Magnetization steps of spins 3/2 on a 10-site fragment of the simple cubic lattice

All 10 sites have spin s = 3/2. H = Σ J Sᵢ·Sⱼ over 12 bonds:
J = 1 on 1–3, 1–6, 2–5, 2–8, 3–4, 3–9, 4–5, 5–10, 6–7, 6–9, 7–8, 8–10
Bound the lowest energy E(S) of each total spin. With M the total Sᶻ, which M are provably the ground state's in H − hM?

Bounds on E(S) are rounded outwards (lower ones down, upper ones up). Gaps, steps and percentages come from the printed numbers.

The polarized state has E(15) = 12×2.25 = 27. A magnon Σ uᵢS⁻ᵢ lowers this by ε if εuᵢ = Σⱼ J sⱼ(uᵢ − uⱼ). Here Σⱼ J sⱼ is 3 on {1,2,4,7,9,10} and 4.5 on {3,5,6,8}, which leads to ε(ε − 3/2)(ε − 3)³(ε − 9/2)(ε − 6)(ε − 15/2)(ε² − (15/2)ε + 9/2) = 0. The largest ε is 7.5. With each spin split into 2s spins 1/2, magnons are bosons whose hard cores and SᶻSᶻ repulsion (J > 0) only raise the energy, so E(15 − k) ≥ 27 − 7.5k, and ε is the saturation field. A mode with this ε has u = 2 on {1,2,4,7,9,10} and −3 on {3,5,6,8}.

For S = 5, split H − (20/7)M into solvable pieces and their symmetry images, whose minima add up to a lower bound. S(A) sums the spins on the sites A, and a ⊗ b → c gives the sizes of two spins and of their sum. M′ is a piece's own M:
  (2/7) S₃·S(1,4) − (5/7)M′ is least at 3/2 ⊗ 3 → 3/2: (2/7)×(−6) − (5/7)×(3/2) = −39/14 [8 images]
  (3/7) S₄·S(3,5) is least at 3/2 ⊗ 3 → 3/2: (3/7)×(−6) = −18/7; likewise S₇·S(6,8)
  (5/7) S(1,9)·S(3,6) − (10/7)M′ is least at 3 ⊗ 3 → 1: (5/7)×(−11) − (10/7)×1 = −65/7; likewise S(2,10)·S(5,8)
Bonds in several pieces get their full J: 5/7 + 2/7 = 1 on 1–3; 3/7 + 2×2/7 = 1 on 3–4 (and bonds equivalent by symmetry). The pieces' fields total 10/7 + 2×5/7 = 20/7 on 1, 2, 3, 5, 6, 8, 9, 10; 4×5/7 = 20/7 on 4, 7. The sum is −8×39/14 − 2×18/7 − 2×65/7 = −46, so at M = S, E(S) ≥ −46 + (20/7)S.

A moment bound minimizes ⟨H⟩ requiring only ⟨O†O⟩ ≥ 0 for spin polynomials O of a given degree (at degree 3, scalars and vectors on connected sites), and that S² acts as S(S+1) in the moments used. From degree 2 it also uses two facts about a sector's lowest state: ⟨[H, Sᵢ·Sⱼ×Sₖ]⟩ = 0, and ⟨[O, [H, O]]⟩ ≥ 0 for O = Σ c Sᵢ·Sⱼ. At S = 5 the sizes are 11 (<0.1 s), 164 (0.1 s) and 430 (0.2 s) moments. Certified bounds on E(S), with the pieces retuned for each S:
S | multiplets | magnons ≥ | pieces ≥ | degree 1 ≥ | degree 2 ≥ | degree 3 ≥ | trial ≤
14 | 9 | 19.500 | 19.285 | 3.749 | 19.277 | 19.498 | 19.500
13 | 45 | 12.000 | 11.571 | −3.251 | 12.051 | 12.295 | 12.346
12 | 165 | 4.500 | 4.090 | −9.751 | 5.324 | 5.603 | 5.689
11 | 485 | −3.000 | −2.853 | −15.751 | −0.904 | −0.603 | −0.507
10 | 1197 | −10.500 | −8.867 | −21.251 | −6.629 | −6.322 | −6.214
9 | 2553 | −18.000 | −14.467 | −26.251 | −11.848 | −11.547 | −11.436
8 | 4785 | −25.500 | −20.033 | −30.751 | −16.561 | −16.275 | −16.164
7 | 7965 | −33.000 | −24.546 | −34.751 | −20.764 | −20.503 | −20.396
6 | 11,845 | −40.500 | −28.500 | −38.251 | −24.455 | −24.227 | −24.127
5 | 15,753 | −48.000 | −31.715 | −41.251 | −27.629 | −27.443 | −27.354
4 | 18,657 | −55.500 | −33.000 | −43.751 | −30.278 | −30.141 | −30.070
3 | 19,425 | −63.000 | −33.000 | −44.199 | −32.336 | −32.280 | −32.270
2 | 17,225 | −70.500 | −33.000 | −42.123 | −30.960 | −30.841 | −30.775
1 | 11,925 | −78.000 | −33.000 | −39.859 | −29.468 | −29.286 | −29.136
0 | 4269 | −85.500 | −33.000 | −36.591 | −27.972 | −27.754 | −27.381

Relative to the spectrum's width, about 27 + 32.27 = 59.27, the worst gaps to the trial energies are 98.1% for magnons (at S = 0), 9.5% for pieces (at S = 0), 27% for degree 1 (at S = 14), 1.0% for degree 2 (at S = 0) and 0.63% for degree 3 (at S = 0).

M = S is lowest wherever its trial energy − hS is below the lower bound − hS′ of every other spin S′. That proves these steps below saturation:
  M = 3 between h = 0 and −30.141 + 32.27 = 2.129
  M = 4 between h = −30.07 + 32.28 = 2.21 and −27.443 + 30.07 = 2.627
  M = 5 between h = −27.354 + 30.141 = 2.787 and −24.227 + 27.354 = 3.127
  M = 6 between h = −24.127 + 27.443 = 3.316 and −20.503 + 24.127 = 3.624
  M = 7 between h = −20.396 + 24.227 = 3.831 and −16.275 + 20.396 = 4.121
  M = 8 between h = −16.164 + 20.503 = 4.339 and −11.547 + 16.164 = 4.617
  M = 9 between h = −11.436 + 16.275 = 4.839 and −6.322 + 11.436 = 5.114
  M = 10 between h = −6.214 + 11.547 = 5.333 and −0.603 + 6.214 = 5.611
  M = 11 between h = −0.507 + 6.322 = 5.815 and 5.603 + 0.507 = 6.11
  M = 12 between h = 5.689 + 0.603 = 6.292 and 12.295 − 5.689 = 6.606
  M = 13 between h = 12.346 − 5.603 = 6.743 and 19.5 − 12.346 = 7.154
  M = 14 between h = 19.5 − 12.295 = 7.205 and 27 − 19.5 = 7.5
The widest of these, at 1/5 of the full M, spans 28% of the saturation field. With the upper and lower bounds swapped, the same test shows that S = 0, 1 and 2 are never lowest at any h ≥ 0. The graph is bipartite, so Lieb–Mattis gives S = 3 at h = 0 without any numerics.